The monomer–dimer gas on the Cairo pentagonal lattice with two types of bond

The infinite Cairo pentagonal lattice has sites A to F in each cell (r₁,r₂). With a bare letter meaning cell 0, the bonds of type 1 are the translates of A–B, A–E(0,−1), B–C(1,0), B–D, B–F(0,−1), C–E, D–E and E–F(−1,0); those of type 2 are the translates of A–C and D–F. Dimers cover bonds, no two sharing a site, with activity 2z on type 1 and z on type 2, where z = 1. Bound the pressure p = lim (ln Z)/N per site.

Bounds are rounded outwards (lower ones down, upper ones up). Gaps and percentages come from the printed numbers.

By Heilmann–Lieb the matching polynomial's roots are real, with squares x ≤ 4×6 = 24, as a path continues along bonds of total weight at most 6. So p is the mean of g(x) = ½ ln(1 + x), whose derivatives alternate in sign. By Godsil, ⟨xᵏ⟩ counts closed walks of length 2k on the tree of self-avoiding paths, each outward step weighted by its activity over z.

From A, C, D or F, the paths of 1, 2, … steps weigh 5, 28, 96, 456, 1728, and the closed walks of 2, 4, … steps 5, 5² + 2×2×6 + 4 = 53, 5³ + 2×5×28 + 2×2×6² + 4² + 96 = 661, then 8869 and 124325.
From B or E, the paths of 1, 2, … steps weigh 8, 24, 128, 480, 1984, and the closed walks of 2, 4, … steps 8, 8² + 4×2×3 = 88, 8³ + 2×8×24 + 4×2×3² + 128 = 1096, then 14648 and 204648.
With four rings of 5 bonds per cell, of total weight 64, the mean first departs from that on the tree of all non-reversing paths at k = 5: 151206 − 10×64/6 = 453298/3.

For k = 0, 1, …, the moments mₖ = ⟨xᵏ⟩ begin 1, 6, 194/3, 806, 32386/3, 453298/3, 6535490/3, 96246770/3. The means of (24 − x)xᵏ begin 18, 238/3, 746, 25646/3, 323966/3, 4343662/3.

A Gauss, Radau or Lobatto rule replaces the spectrum by a few weighted nodes with the same moments up to order K, fixing none, one or both ends of x's range as nodes. The others are the roots of a polynomial that is orthogonal under the weight which vanishes at those ends. The rule integrates a Hermite interpolant of g, whose remainder has one sign, so rules with a node at 0 give lower bounds and the others upper bounds.
K = 1: Lobatto gives (3/4) g(0) + (1/4) g(24), so p ≥ 0.402.
   Gauss gives g(6), so p ≤ 0.973.
K = 2: Radau gives (43/97) g(0) + (54/97) g(97/9), so p ≥ 0.686.
   Radau gives (486/529) g(119/27) + (43/529) g(24) ≈ 0.7753 + 0.1308, so p ≤ 0.907.
K = 3: Lobatto gives 0.3985 g(0) + 0.5780 g(1119/119) + 0.02354 g(24) ≈ 0 + 0.6769 + 0.0379, so p ≥ 0.714.
   Gauss, from the roots of 129x² − 1881x + 2944, gives 0.6172 g(1.783) + 0.3828 g(12.80) ≈ 0.3159 + 0.5024, so p ≤ 0.819.
K = 4: Radau, from the roots of 92x² − 1779x + 6815, gives 0.3067 g(0) + 0.4264 g(5.264) + 0.2669 g(14.07) ≈ 0 + 0.391 + 0.362, so p ≥ 0.753.
   Radau, from the roots of 4013x² − 53265x + 68444, gives 0.57016 g(1.442) + 0.42225 g(11.832) + 0.0075904 g(24) ≈ 0.2545 + 0.5388 + 0.0122, so p ≤ 0.806.
K = 5: Lobatto, from the roots of 17111x² − 307940x + 1051853, gives 0.2879 g(0) + 0.40488 g(4.5827) + 0.3050 g(13.41) + 0.002241 g(24) ≈ 0 + 0.3481 + 0.4069 + 0.0036, so p ≥ 0.758.
   Gauss, from the roots of 6271x³ − 146124x² + 827053x − 567392, gives 0.4509 g(0.7935) + 0.3502 g(7.700) + 0.1989 g(14.81) ≈ 0.132 + 0.379 + 0.275, so p ≤ 0.786.
K = 6: Radau, from the roots of 17731x³ − 486204x² + 3750913x − 7015112, gives 0.2366 g(0) + 0.3159 g(2.756) + 0.2905 g(9.414) + 0.1570 g(15.25) ≈ 0 + 0.209 + 0.340 + 0.219, so p ≥ 0.768.
   Radau, from the roots of 545119x³ − 12064884x² + 63435157x − 38453312, gives 0.4297 g(0.6952) + 0.34215 g(7.0548) + 0.2275 g(14.38) + 0.0006413 g(24) ≈ 0.1134 + 0.3569 + 0.3109 + 0.0010, so p ≤ 0.783.

Gaps are relative to the last row's midpoint, p ≈ 0.775, and some odd K are skipped.
K | p ≥ | p ≤ | gap/p
6 | 0.768 | 0.783 | 1.9%
7 | 0.7698 | 0.7777 | 1.0%
8 | 0.7729 | 0.7770 | 0.53%
10 | 0.7742 | 0.7756 | 0.18%
12 | 0.77467 | 0.77509 | 0.054%
13 | 0.77470 | 0.77494 | 0.031%
These rules and 13 exact moments took 0.2 s. The Mayer series begins 3 − 97/6 + 403/3 − 16193/12 ≈ −1228, with growing terms. At K = 8, knowing only x ≤ 48 gives p ≤ 0.7773, and having no ceiling p ≤ 0.7777, which multiply the gap by 1.1 and 1.2.

The covered share of the sites is ρ = ⟨zx/(1 + zx)⟩. Its derivatives in x alternate too, and the rules without the top node are Padé approximants. These are the first few.
ρ ≤ 6z/(1 + 6z) ≤ 0.8572
ρ ≥ 54z/(9 + 97z) ≥ 0.5094
ρ ≤ (774z + 2944z²)/(129 + 1881z + 2944z²) ≤ 0.7506
ρ ≥ (1656z + 14174z²)/(276 + 5337z + 20445z²) ≥ 0.6074
ρ ≤ (112878z + 1413658z² + 1702176z³)/(18813 + 438372z + 2481159z² + 1702176z³) ≤ 0.6958
K = 13 gives 0.6644 ≤ ρ ≤ 0.6661. The Bethe approximation, which ignores rings, gives p ≈ 0.77543, and that lies 0.063% of p above the upper bound.